Size consistency of a 2-RDM bound: one C–H σ bond and one C–N σ bond of diaziridine with its C–H5 bond stretched to 2.40 Å, far from a copy

A. Diaziridine (CH₄N₂, SMILES C1NN1, with its heavy atoms numbered from the left), with its C–H5 bond stretched from 1.09 to 2.40 Å. Bond lengths in Å: C–N3 1.43. We keep 4 electrons in 4 atom-centred combinations of RHF/def2-SVP orbitals, and freeze the other 20. They are 1 = sp(C→N3), 2 = sp(N3→C), 3 = sp(C→H5), 4 = s(H5).

B is a copy of A, with orbitals 5, 6, 7 and 8.

H = Σ h_pq E_pq + ½ Σ (pq|rs)(E_pq E_rs − δ_qr E_ps), where E_pq = a_p†a_q + b_p†b_q, and a and b annihilate up and down electrons. Our bounds are for this finite model, defined by these rounded integrals, with h_pq = h_qp, (pq|rs) = (qp|rs) = (rs|pq) and all others zero. All energies are in millihartree.
h11 = −1664, h22 = −1677, h33 = −1546, h44 = −1125, h55 = −1664, h66 = −1677, h77 = −1546, h88 = −1125, h12 = −462, h13 = −86, h23 = 13, h24 = −6, h34 = −44, h56 = −462, h57 = −86, h67 = 13, h68 = −6, h78 = −44
(11|11) = 777, (11|22) = 506, (11|33) = 566, (11|44) = 223, (22|22) = 906, (22|33) = 359, (22|44) = 184, (33|33) = 611, (33|44) = 268, (44|44) = 583, (55|55) = 777, (55|66) = 506, (55|77) = 566, (55|88) = 223, (66|66) = 906, (66|77) = 359, (66|88) = 184, (77|77) = 611, (77|88) = 268, (88|88) = 583
(12|12) = 16, (13|13) = 49, (14|14) = 1, (23|23) = 3, (24|24) = 1, (34|34) = 7, (56|56) = 16, (57|57) = 49, (58|58) = 1, (67|67) = 3, (68|68) = 1, (78|78) = 7
(11|12) = 23, (11|13) = 19, (11|14) = 1, (11|24) = −2, (11|34) = −26, (22|12) = 10, (22|13) = 9, (22|14) = 5, (22|23) = −24, (22|24) = −4, (22|34) = −19, (33|12) = −3, (33|13) = 23, (33|14) = −2, (33|23) = 7, (33|34) = −15, (44|13) = 9, (44|14) = −4, (44|23) = 3, (44|24) = 3, (44|34) = −7, (55|56) = 23, (55|57) = 19, (55|58) = 1, (55|68) = −2, (55|78) = −26, (66|56) = 10, (66|57) = 9, (66|58) = 5, (66|67) = −24, (66|68) = −4, (66|78) = −19, (77|56) = −3, (77|57) = 23, (77|58) = −2, (77|67) = 7, (77|78) = −15, (88|57) = 9, (88|58) = −4, (88|67) = 3, (88|68) = 3, (88|78) = −7
(12|13) = 4, (12|23) = −1, (12|34) = 1, (13|14) = −4, (13|23) = −3, (13|24) = 2, (56|57) = 4, (56|67) = −1, (56|78) = 1, (57|58) = −4, (57|67) = −3, (57|68) = 2

A and B are so far apart that they don't interact, but we treat them as one system, so N = 8. Does the error of a lower bound add over the two, and how cheaply can we bound the energy E of the lowest singlet to within 0.15, using no density matrix that covers a whole molecule? The variational 2-RDM (two-electron reduced density matrix) lower bound, or bootstrap, is a semidefinite program. Its unknowns are the one- and two-body moments (expectation values), and it minimizes ⟨H⟩ under conditions that the true state meets. The moments that it finds, the minimizer, need not be those of any state. They can be taken real, and averaged over spin rotations, the changes of orbitals' signs that leave H unchanged and a common phase of A's orbitals. We start with the sum rules ⟨N⟩ = 8, ⟨E_pq N⟩ = 8⟨E_pq⟩ and ⟨S²⟩ = 0, and with ⟨O†O⟩ ≥ 0 for every O that removes two electrons (the P condition), adds two (Q) or moves one (G). At each step we try further conditions, going on to larger ones, up to a limit, if none gains much. We shortlist them by their results, and from that list keep the cheapest that meets the target, or else the cheapest that gains at least half as much as the best.

For orbital 1, say, α1 = a1†a1, β1 = b1†b1, α1′ = 1 − α1, n1 = E11, q1 = n1 − 1, S1 is its spin, and s1 projects on single occupation. A configuration lists the number of electrons in each orbital. The upper bound comes from a trial state, here the lowest singlet eigenvector, at −9517.657. Its main configurations, with their weights rounded down, are 11111111 22.1%, 02111111 10.7%, 11110211 10.7%, 11112011 5.3%, 20111111 5.3%, 02110211 5.2%. Numbers are computed in floating point unless they are called proved. Proved bounds are rounded outwards. Unproved energies and gains can be off by 1 in their last digit, as we round them so that they add up. Working uses the printed numbers, an expectation value given without working uses the unrounded moments, and a 0 may be a small number rounded.

The best way to share the electrons is A with 4 electrons and spin 0, at −4758.8283, and B with 4 electrons and spin 0, at −4758.8283. On each alone, P, Q and G leave gaps of 1.173 and 1.173, which add up to 2.346. H has no terms that link A and B, so equally good minimizers can differ in the moments that do, and a difference or violation there may cost no energy.

Step 1. P, Q and G give −9520.795, which leaves a gap of 3.138. We show a few of the moments, rounded, in units of 10⁻⁴. We mostly pick ones that differ a lot from the trial state's, or that a test below depends on.
moment | meaning | trial state | minimizer
S1·S3 | spin correlation of sp(C→N3) of A and sp(C→H5) of A | 149 | 234
S5·S6 | spin correlation of sp(C→N3) of B and sp(N3→C) of B | −4325 | −4359
S5·S7 | spin correlation of sp(C→N3) of B and sp(C→H5) of B | 149 | 234
S6·S7 | spin correlation of sp(N3→C) of B and sp(C→H5) of B | −158 | −237
E31² | a pair from sp(C→N3) of A to sp(C→H5) of A | −9 | −47
E87q5 | an electron from sp(C→H5) of B to s(H5) of B, times excess electrons in sp(C→N3) of B | −991 | −932
E87q6 | an electron from sp(C→H5) of B to s(H5) of B, times excess electrons in sp(N3→C) of B | 989 | 1068
Against the trial state, the minimizer changes the terms of H that move no electrons by −5.40. Among the others, it saves most on moving a pair from sp(C→N3) of A to sp(C→H5) of A (−0.19), then a pair from sp(C→N3) of B to sp(C→H5) of B (−0.19).

From the trial state to the minimizer, A's mean number of electrons goes 4.0000 → 4.0000, its variance 0.0000 → 0.0009 and its squared spin 0.0000 → 0.0010. A's energy changes by −1.569, and B's by −1.569.

At each step we separately build a bound on each molecule's own energy, and may reserve a numbered test for one of them, even if other kinds of test promise more. To find the other numbered tests, we scan thousands of simple inequalities at the minimizer, and pick a few that it breaks, favouring short ones with a large estimated gain.

Erdahl's T2 condition is ⟨O†O + OO†⟩ ≥ 0 for any sum O of products of a creator followed by two annihilators. The three-body terms cancel.
(1) This tests the amplitude for moving an electron from sp(C→H5) of B to s(H5) of B with the T2 operators u = b7†a5a6, v = b8†a5a6 and w = b7†a6a8, writing (u,v) for ⟨u†v + vu†⟩.
(u,u) = ⟨α5α6β7′ + α5′α6′β7⟩ = ⟨¼ + ¼ q5q6 − ¼ q5q7 − ¼ q6q7 + ⅓ S5·S6 + ⅓ S5·S7 + ⅓ S6·S7⟩ = 13
(v,v) = ⟨α5α6β8′ + α5′α6′β8⟩ = ⟨¼ + ¼ q5q6 − ¼ q5q8 − ¼ q6q8 + ⅓ S5·S6 + ⅓ S5·S8 + ⅓ S6·S8⟩ = −1, which is already impossible
(w,w) = ⟨α6β7′α8 + α6′β7α8′⟩ = ⟨¼ − ¼ q6q7 + ¼ q6q8 − ¼ q7q8 + ⅓ S6·S7 + ⅓ S6·S8 + ⅓ S7·S8⟩ = 864
(u,v) = ⟨b8†b7 − b8†b7α5 − b8†b7α6⟩ = ⟨−⅙ E87 − ⅓ E87q5 − ⅓ E87q6 − ⅙ E57E85 − ⅙ E67E86⟩ = −34
(u,w) = ⟨−a8†a5α6 + a8†a5β7⟩ = ⟨⅙ E85 − ⅙ E85q6 + ⅓ E85q7 + ⅙ E65E86 + ⅙ E75E87⟩ = −94
(v,w) = ⟨a8†b8†b7a5⟩ = ⟨½ E85E87⟩ = −13
For O = 7u + 7v + w, (O,O) = 49(13) + 49(−1) + 864 + 98(−34) + 14(−94) + 14(−13) = −3378, which is impossible. The trial state gives 119.

(2) An odd number of electrons in sp(C→N3) of B, sp(N3→C) of B and sp(C→H5) of B leaves a net spin. With Y = q5 + q6 + q7 and T = S5 + S6 + S7, Y + 2Tz is odd, so its square is at least 1, and averaging over rotations gives 3Y² + 4T² ≥ 3.
⟨Y²⟩ = ⟨3 − s5 − s6 − s7 + 2 q5q6 + 2 q5q7 + 2 q6q7⟩ = 30000 − 5819 − 5830 − 8149 + 2(−4161) + 2(−133) + 2(104) = 1822
⟨T²⟩ = ⟨¾ s5 + ¾ s6 + ¾ s7 + 2 S5·S6 + 2 S5·S7 + 2 S6·S7⟩ = ¾(5819) + ¾(5830) + ¾(8149) + 2(−4359) + 2(234) + 2(−237) = 6124.5
⟨3Y² + 4T² − 3⟩ = 3(1822) + 4(6124.5) − 30000 = −36, which is impossible. The trial state gives 0.

(3) Let F be the part of H on molecule B.
Diagonalizing it for each number of electrons and spin that can occur there, and rounding down to eighths, shows that F is at least: (0, 0) 0, (1, ½) −2137.125, (2, 0) −3573.25, (2, 1) −3277.75, (3, ½) −4343.5, (3, 3/2) −3927, (4, 0) −4758.875, (4, 1) −4683.75, (4, 2) −3983, (5, ½) −4636, (5, 3/2) −4078.625, (6, 0) −4111.125, (6, 1) −3789.125, (7, ½) −2811.625, (8, 0) −877.
With X = n5 + n6 + n7 + n8 − 4 and T = S5 + S6 + S7 + S8, it follows that F ≥ L = −4759.75 − 134 X + 229 X² + 38 T². This is a subsystem constraint.
As plain numbers, the minimizer has ⟨F⟩ = −4760.4, ⟨X⟩ = 0, ⟨X²⟩ = 0.0009 and ⟨T²⟩ = 0.001, so ⟨F − L⟩ = −4760.4 + 4759.75 + 134(0) − 229(0.0009) − 38(0.001) ≈ −0.89, which is impossible. The trial state gives 0.92. Mixing in 0.89/1.81 ≈ 49% of the trial state would repair it, so alone it can close at most that much of the gap.

T1 is like T2, but for products of three annihilators. T2′ extends T2 by letting each of its two squares add its own single annihilators, on any of the same orbitals, to O. Braces limit O to some orbitals. Three sets in braces give the orbitals for each of O's three factors. Doublet or quartet limits O to that spin.
A condition's cost is its number of Lagrange multipliers: one for an equation or inequality, and r(r + 1)/2 for each spin block with r rows, which makes 6304 for P, Q and G. Its least eigenvalue is that of its matrix at the current minimizer, in the moments' units, with a row for each distinct product of operators. Its gain is the rise in the bound when we add it and solve again.
We usually include T1 or T2 on one whole molecule, drawn at random. To search for good orbitals for another condition, we estimate the gains of many choices, solve with up to three of the most promising, and list the best. Other candidates may just take the orbitals of a numbered test. In all we solve with 15 conditions, and list 10.
condition | cost | least eigenvalue | gain
(3) alone | 1 | – | 0.723
(1) alone | 1 | – | 0.382
(1) with any coefficients | 6 | −35 | 0.393
(2) for every choice of orbitals | 56 | – | 0.028
T1 on {6,8}{5,6,7}{5,7,8} | 181 | −52 | 1.457
T1 on {1,2,3,4} | 220 | −56 | 1.507
quartet T2 on {5,6,7,8} | 300 | −43 | 1.359
T2 on {5,6,8} | 423 | −17 | 0.527
T2′ on {1,2,4}†{1,3}{2,3} | 480 | −52 | 1.086
T2 on {5,6,7,8}†{5,6,8}{5,6,8} | 744 | −52 | 1.190
We keep T1 on {6,8}{5,6,7}{5,7,8}, and the gap falls to 1.681.

Step 2.
moment | meaning | trial state | minimizer
S1·S3 | spin correlation of sp(C→N3) of A and sp(C→H5) of A | 149 | 228
S1·S4 | spin correlation of sp(C→N3) of A and s(H5) of A | −162 | −234
S2·S4 | spin correlation of sp(N3→C) of A and s(H5) of A | 138 | 215
E31² | a pair from sp(C→N3) of A to sp(C→H5) of A | −9 | −48
E43q2 | an electron from sp(C→H5) of A to s(H5) of A, times excess electrons in sp(N3→C) of A | 989 | 1075

A's mean number of electrons goes 4.0000 → 4.0001, its variance 0.0000 → 0.0006 and its squared spin 0.0000 → 0.0006. A's energy changes by −1.635, and B's by −0.046.

(4) This tests the amplitude for moving an electron from sp(C→H5) of A to s(H5) of A with the T2 operators u = b4†a1a2, v = b3†a1a2 and w = b4†a2a3.
(u,u) = ⟨α1α2β4′ + α1′α2′β4⟩ = ⟨¼ + ¼ q1q2 − ¼ q1q4 − ¼ q2q4 + ⅓ S1·S2 + ⅓ S1·S4 + ⅓ S2·S4⟩ = −1, which is already impossible
(v,v) = ⟨α1α2β3′ + α1′α2′β3⟩ = ⟨¼ + ¼ q1q2 − ¼ q1q3 − ¼ q2q3 + ⅓ S1·S2 + ⅓ S1·S3 + ⅓ S2·S3⟩ = 13
(w,w) = ⟨α2α3β4′ + α2′α3′β4⟩ = ⟨¼ + ¼ q2q3 − ¼ q2q4 − ¼ q3q4 + ⅓ S2·S3 + ⅓ S2·S4 + ⅓ S3·S4⟩ = 971
(u,v) = ⟨b4†b3 − b4†b3α1 − b4†b3α2⟩ = ⟨−⅙ E43 − ⅓ E43q1 − ⅓ E43q2 − ⅙ E13E41 − ⅙ E23E42⟩ = −36
(u,w) = ⟨−a3†a1α2 + a3†a1β4⟩ = ⟨⅙ E31 − ⅙ E31q2 + ⅓ E31q4 + ⅙ E21E32 + ⅙ E41E34⟩ = 25
(v,w) = ⟨a1†b4†b3a3⟩ = ⟨½ E13E43⟩ = 94
For O = 9u + 8v − w, (O,O) = 81(−1) + 64(13) + 971 + 144(−36) − 18(25) − 16(94) = −5416, which is impossible. The trial state gives 128.

(5) An odd number of electrons in sp(C→N3) of A, sp(N3→C) of A and s(H5) of A leaves a net spin. With Y = q1 + q2 + 2 q3 + q4 and T = S1 + S2 + S4, Y + 2Tz is odd, so 3Y² + 4T² ≥ 3.
⟨Y²⟩ = ⟨7 − s1 − s2 − 4 s3 − s4 + 2 q1q2 + 4 q1q3 + 2 q1q4 + 4 q2q3 + 2 q2q4 + 4 q3q4⟩ = 1840
⟨T²⟩ = ⟨¾ s1 + ¾ s2 + ¾ s4 + 2 S1·S2 + 2 S1·S4 + 2 S2·S4⟩ = 6108
⟨3Y² + 4T² − 3⟩ = 3(1840) + 4(6108) − 30000 = −48, which is impossible. The trial state gives 0.

(6) Let F be the part of H on molecule A.
Diagonalizing it for each number of electrons and spin that can occur there shows that F is at least: (0, 0) 0, (1, ½) −2137.125, (2, 0) −3573.25, (2, 1) −3277.75, (3, ½) −4343.5, (3, 3/2) −3927, (4, 0) −4758.875, (4, 1) −4683.75, (4, 2) −3983, (5, ½) −4636, (5, 3/2) −4078.625, (6, 0) −4111.125, (6, 1) −3789.125, (7, ½) −2811.625, (8, 0) −877.
With X = n1 + n2 + n3 + n4 − 4 and T = S1 + S2 + S3 + S4, it follows that F ≥ L = −4759.75 − 134 X + 229 X² + 38 T².
As plain numbers, the minimizer has ⟨F⟩ = −4760.46, ⟨X⟩ = 0.0001, ⟨X²⟩ = 0.0006 and ⟨T²⟩ = 0.0006, so ⟨F − L⟩ = −4760.46 + 4759.75 + 134(0.0001) − 229(0.0006) − 38(0.0006) ≈ −0.86, which is impossible. The trial state gives 0.92. So alone it can close at most 0.86/1.78 ≈ 48% of the gap.

We solve with 13 conditions, and list 9.
condition | cost | least eigenvalue | gain
(5) alone | 1 | – | 0.047
(6) alone | 1 | – | 0.693
(4) with any coefficients | 6 | −37 | 0.425
T2 on {1,2} | 39 | 3.1 | 0.000
quartet T2 on {1,2,4} | 45 | −9.5 | 0.379
T2 on {3,4}†{2}{1,3} | 46 | −37 | 0.581
T2 on {3,4}†{1,2}{1,3} | 126 | −47 | 0.825
T1 on {1,2,3,4} | 220 | −56 | 1.570
T2′ on {3,4}†{1,3}{1,2,3,4} | 583 | −49 | 1.190
We keep T1 on {1,2,3,4}, and the gap falls to 0.111.

We can ask that a few orbitals have a positive reduced density matrix, with only the electron numbers and spins that the other orbitals can complete. Its higher moments are new unknowns, shared with any other condition on those orbitals.
In place of our additions, the density matrices of {1,2,3,4} and {5,6,7,8} would treat each molecule exactly, cost 1890 and leave 0.000. Since H conserves A's number of electrons, we could also fix it with further sum rules, and take the least of the bounds for all possible numbers. For those nearest the trial state's, P, Q and G alone then give −8981.054 for 3, −9520.051 for 4 and −8981.054 for 5.

Our two additions cost 401, and meet the target. Leaving out each addition in turn would lose 1.520 and 1.570. For comparison, P, Q and G would leave 0.085 with all of T1 at a cost of 15792, or 0.002 with all of T2′ at a cost of 164856.

For the conditions that we kept, the Lagrange multipliers write H as a constant plus terms with nonnegative expectation values (a sum-of-squares certificate, too long to print). Rounding them and the trial state, checking in exact arithmetic and rounding the result outwards proves −9517.768 ≤ E ≤ −9517.656.
Evaluating the certificate in the trial state shows where the remaining gap is, rounded so as to add up: 0.011 in P, 0.011 in Q, 0.082 in G, 0.004 in T1 on {6,8}{5,6,7}{5,7,8} and 0.003 in T1 on {1,2,3,4}.